The one-dimensional soft-Coulomb model of [Li–H–H–H]²⁺

Four electrons on a continuous line repel by w(r) = 1/√(r² + 1), in atomic units. Fixed nuclei of charges 3, 1, 1 and 1 at x = −3.75, −2.25, −0.25 and 3.75 attract each with v(x) = −3/√((x + 3.75)² + 1) − 1/√((x + 2.25)² + 1) − 1/√((x + 0.25)² + 1) − 1/√((x − 3.75)² + 1). E is the lowest singlet, and E′ the second singlet. Nuclear repulsion is not included.

Bounds, including those on v, orbital energies and Onsager's cost, are rounded outwards (lower ones down, upper ones up). Gaps and the percentage recovered come from the printed numbers.

Cutting the line at ±13 with Neumann conditions can only lower E, and v ≥ −0.553 outside. With one, two, three or four electrons out there, their repulsion dropped and the rest bounded as below, the energy is at least −7.691 − 0.553 = −8.244, −6.056 − 2 × 0.553 = −7.162, −3.404 − 3 × 0.553 = −5.063 or −4 × 0.553 = −2.212. So a lower bound for |x| < 13 holds on the whole line, up to −8.244.

At the nuclei, v(−3.75) = −3 − 1/√3.25 − 1/√13.25 − 1/√57.25 = −3.962, v(−2.25) = −3/√3.25 − 1 − 1/√5 − 1/√37 = −3.276, v(−0.25) = −3/√13.25 − 1/√5 − 1 − 1/√17 = −2.514 and v(3.75) = −3/√57.25 − 1/√37 − 1/√17 − 1 = −1.803. Inside the cuts, orbitals 1 to 5 have energies of at least −3.404, −2.595, −2.084, −1.669, −1.488. Dropping w gives E ≥ −2 × 3.404 − 2 × 2.595 = −11.998.

Onsager: w is positive definite, so the four electrons with countercharges 1.6, 0.9, 0.8 and 0.3 at −3.75, −2.25, −0.25 and 3.75 have energy ≥ 0, self-terms included. In place of their repulsion, v becomes −1.4/√((x + 3.75)² + 1) − 0.1/√((x + 2.25)² + 1) − 0.2/√((x + 0.25)² + 1) − 0.7/√((x − 3.75)² + 1), at a cost of ½(4 + 1.6² + 0.9² + 0.8² + 0.3²)w(0) + 1.44w(1.5) + 0.72w(2) + 1.28w(3.5) + 0.24w(4) + 0.27w(6) + 0.48w(7.5) ≤ 5.689. The new levels inside the cuts give E ≥ −2 × 1.205 − 2 × 0.749 − 5.689 = −9.597, recovering 75% of w's effect (about 3.20).

A preliminary trial state gives E ≤ −8.79. Bazley's inequality w ≥ P[P(w + c)⁻¹P]⁻¹P − c holds for any projection P and shift c > 0. If P keeps the orbital products with energy under the cutoff −8.79 + 6c, all others stay at or above −8.79, and a finite matrix gives the bound. Projected singly, the pairs in the orbitals (1,1,2,2), even or odd under exchange, would trade means for harmonic means:
pair | number | ⟨w⟩ | 1/⟨1/(w + 0.1)⟩ − 0.1
(1,1) even | 1 | 0.775 | 0.725
(1,2) odd | 3 | 0.587 − 0.092 ≈ 0.495 | 0.451
(1,2) even | 1 | 0.587 + 0.092 ≈ 0.679 | 0.597
(2,2) even | 1 | 0.601 | 0.498
First order is about −11.998 + 0.775 + 3 × 0.495 + 0.679 + 0.601 ≈ −8.458. The cutoff −8.19 keeps 154 singlets and gives −8.808. The best trial state's main configurations in the first eight orbitals have these uncertified weights.
orbitals | energy | in that matrix's lowest state | in the best trial state
(1,1,2,2) | −2 × 3.404 − 2 × 2.595 = −11.998 | 0.4384 | 0.4377
(1,1,2,4) | −2 × 3.404 − 2.595 − 1.669 = −11.072 | 0.2543 | 0.2530
(1,1,2,3) | −2 × 3.404 − 2.595 − 2.084 = −11.487 | 0.2075 | 0.2081
(1,1,2,5) | −2 × 3.404 − 2.595 − 1.488 = −10.891 | 0.0381 | 0.0364
(1,2,2,3) | −3.404 − 2 × 2.595 − 2.084 = −10.678 | 0.0223 | 0.0225
(1,1,3,4) | −2 × 3.404 − 2.084 − 1.669 = −10.561 | 0.0125 | 0.0131
(1,2,3,3) | −3.404 − 2.595 − 2 × 2.084 = −10.167 | 0.0050 | 0.0053
all others | – | 0.0219 | 0.0239

Rayleigh–Ritz with walls at ±13 gives upper bounds, and gaps are relative to w's effect, 3.20.
c | cutoff | Neumann states | lower | upper | gap | time
0.1 | −8.19 | 154 | −8.808 | −8.794 | 0.44% | 90 ms
0.3 | −6.99 | 481 | −8.7997 | −8.7950 | 0.15% | 0.22 s
0.5 | −5.79 | 1248 | −8.7974 | −8.7954 | 0.063% | 0.93 s
With fewer states, Neumann cuts at ±5 give −9.049 inside but only −11.264 outside, and walls there give −8.456. Neumann cuts at ±8 give −8.801 inside and −8.763 outside, and walls there give −8.794. Altogether −8.7974 ≤ E ≤ −8.7954.

The same method encloses the other state.
state | bound without w (inside the cuts) | main orbitals and weight | lower | upper | minus E
second singlet | −11.487 | (1,1,2,5), 52% | −8.6647 | −8.6627 | [0.1307, 0.1347]

Moving the four nuclei gives:
spacings | nuclear repulsion | that plus E | E′ − E
0.5, 1, 3 | 6.2640 | [−4.0990, −4.0962] | [0.2963, 0.3059]
1, 1.5, 3.5 | 4.7542 | [−4.7675, −4.7622] | [0.1909, 0.2019]
1.5, 2, 4 | 3.738903 | [−5.0585, −5.0564] | [0.1307, 0.1347]
2, 2.5, 4.5 | 3.0535 | [−5.1643, −5.1600] | [0.0850, 0.0973]
3, 3.5, 5.5 | 2.2180 | [−5.2021, −5.1946] | [0.0455, 0.0610]
The total falls at each step outwards.